Saturation field of competing exchange on a partly bond-decorated prismatic pentagonal lattice, J = (−1, 1, 1)

Spins 1/2 sit on the infinite prismatic pentagonal lattice with an extra site on each bond of one kind. Its 2D cell has five sites (A, B1, B2, C1, C2), and C2(1,0) is C2 shifted by (1,0) cells. Each cell's seven bonds form three symmetry classes:
class 1, J₁ = −1: B1–C1, B1–C2, B2–C1, B2–C2(1,0) (making chains)
class 2, J₂ = 1: A–B1, A–B2(0,−1) (original bonds, making three-site paths)
class 3, J₃ = 1: A–A(1,0) (original bonds, making chains)
H = Σ J Sᵢ·Sⱼ − h Σ Sᶻᵢ counts each bond once, with ħ = 1. Bound h*, the least h at which the fully polarized state is a ground state.

Bounds are rounded outwards (lower ones down, upper ones up). Gaps come from the printed bounds.

Let p₁, p₂, p₃ average the singlet projector Π = 1/4 − S·S by class, and n average ν = 1/2 − Sᶻ. A cell's energy exceeds the polarized state's by 4p₁ − 2p₂ − p₃ + 5hn. Since 0 ≤ Πᵢⱼ ≤ νᵢ + νⱼ, and the antiferromagnetic couplings sum to 4 at A, 1 at B1 and 0 at C1, h* ≤ 4.

Give a magnon, or one flipped spin, the amplitudes u = 7, −1, −1, 0, 0 on A, B1, B2, C1, C2, changing sign with each step along the first axis. A bond's Π is then (Δu)²/2, and by class Σ(Δu)² is 4 × 1² = 4, 2 × 8² = 128 and 196. So h* ≥ (−4 + 128 + 196)/(2 × 51) = 160/51 > 3.137.

This optimized state lies below the polarized one for h under its entry, by interval arithmetic.
state | h* ≥
one magnon, with Bloch phases (180°, 0°) per cell | 3.141
A search for compact bound states of two, three or four magnons found none that beats one magnon.

Spread the coefficients of 4p₁ − 2p₂ − p₃ + 5hn over a cluster to make an operator W, perhaps with added terms whose weights cancel over equivalent places. If W ≥ 0, then summing its symmetry copies shows that no state lies below the polarized one, so h* ≤ h. Here are two of 19 clusters tried with tuned weights, each the best trade-off of bound and simplicity in its size range:
I, a class-1 bond with one of its three neighbours and one further site: B1, C1, A, A(1,0)
II, B1 with its three neighbours and four further sites: B1, A, C1, C2, B2, B2(−1,0), A(0,1), A(−1,1)
The table has the best h at which a search by Newton's method certified each, to 0.001, with the number of free weights in brackets.
cluster | sites | equal weights | tuned weights | added pair terms | added three-site terms | gap relative to 3.141 | seconds
I | 4 | 3.635 | 3.147 (1) | none free | none free | 0.19% | 0.3
II | 8 | 4.117 | 3.143 (4) | 3.143 (12) | 3.143 (30) | 0.064% | 0.8

At h = 3.15, number the sites of I from 1 to 4 and share out these weights evenly:
Π, class 1, total 4: 4 over 1–2
Π, class 2, total −2: −2 over 1–3
Π, class 3, total −1: −1 over 3–4
ν, A sites, total 3.15: 2.15 over 3; 1 over 4
ν, B sites, total 6.3: 6.3 over 1
ν, C sites, total 6.3: 6.3 over 2
With 1 to 4 flipped spins, W's lowest levels are 0.0016, 2.0, 8.7, 16. Interval Cholesky factorization proves W ≥ 0.0016 outside the polarized state, where it vanishes, so h* ≤ 3.15. The table's 3.147 comes from a separate certificate at that h, with the weights tuned to seven decimals.

The best upper bound is the table's entry for II with tuned weights, whose certificate isn't printed. So 3.141 ≤ h* ≤ 3.143. The two sides are only 0.002 apart.